Sums of squares for a spin-½ chain with XXZ, ZZ and Z terms

Each site n ∈ ℤ has a spin ½, with Pauli matrices Xₙ, Yₙ, Zₙ, and

H = Σₙ [XₙXₙ₊₁Zₙ₊₂ − 0.25 ZₙZₙ₊₁ − 2 Zₙ].

Bound the ground-state energy per site, e, by writing H as a constant plus squares.

Bounds are rounded outwards (lower ones down, upper ones up), but values after ≈ are rounded to the nearest. Gaps come from the printed numbers.

Term by term, e ≥ −3.25. Anticommuting terms do better, with a term shared among its translates where that helps: (0.5X₁X₂Z₃ + 0.5X₂X₃Z₄ − 2Z₂)² = 4.5, which leaves −0.25Z₁Z₂, so e ≥ −√4.5 − 0.25 ≥ −2.372.

A square A†A has a nonnegative mean, and a Pauli string's lies in [−1, 1]. Write ≃ for equality once summed over translates.
A = 9 − 9Z₂ + 2X₁X₂Z₃ + 2X₂X₃Z₄ has A†A = 170 − 162Z₂ + 36X₁X₂Z₃ + 36X₂X₃Z₄ ≃ 170 − 162Z₁ + 72X₁X₂Z₃.
B = 9 − 9Z₂Z₃ + 2X₁X₂Z₃ + 2X₃X₄Z₅ has B†B = 170 − 162Z₂Z₃ + 36X₁X₂Z₃ + 36X₃X₄Z₅ ≃ 170 − 162Z₁Z₂ + 72X₁X₂Z₃.
The summand of H is then ≃ (1/81) A†A + (1/648) B†B − 85/36, so e ≥ −85/36 ≈ −2.3611.

Matrix-product states of bond dimension χ give e ≤ −2.3531 (χ = 2), −2.355036 (χ = 4) and −2.355039 (χ = 8 to 32). From its unrounded means, the best has ⟨A†A⟩ = 0.437 and ⟨B†B⟩ = 0.437. With their weights these contribute 0.00540 + 0.00067 = 0.00607, which up to rounding is its excess over −85/36. The best product state found has −2.250000, which puts the correlation energy at about 0.105039. Gaps to −2.355039 below are fractions of that.

A semidefinite program finds the best squares built from all strings, of limited length, in a window of sites, with leftover terms of H bounded by their size:

most factors | most sites spanned | window | strings | e ≥ | gap | time
1 | 1 | 4 | 13 | −3.25 | 852% | 0.02 s
1 | 1 | 12 | 37 | −3.25 | 852% | 0.02 s
2 | 2 | 4 | 40 | −2.3588 | 3.6% | 0.03 s
2 | 2 | 10 | 112 | −2.3561 | 1.0% | 0.1 s
2 | 3 | 6 | 100 | −2.35535 | 0.30% | 0.1 s
3 | 3 | 4 | 112 | −2.3588 | 3.6% | 0.07 s
3 | 3 | 6 | 208 | −2.355057 | 0.017% | 0.6 s
2 | 3 | 10 | 184 | −2.35526 | 0.21% | 0.5 s
3 | 3 | 8 | 304 | −2.355042 | 0.0029% | 3 s

So −2.355042 ≤ e ≤ −2.355039. The lower bound comes from the row (3, 3, 8), by a separate certificate that is not printed.

uncertified mean | best row's optimum | trial state
XₙXₙ₊₁Zₙ₊₂ | −0.199 | −0.199
ZₙZₙ₊₁ | 0.958 | 0.958
Zₙ | 0.958 | 0.958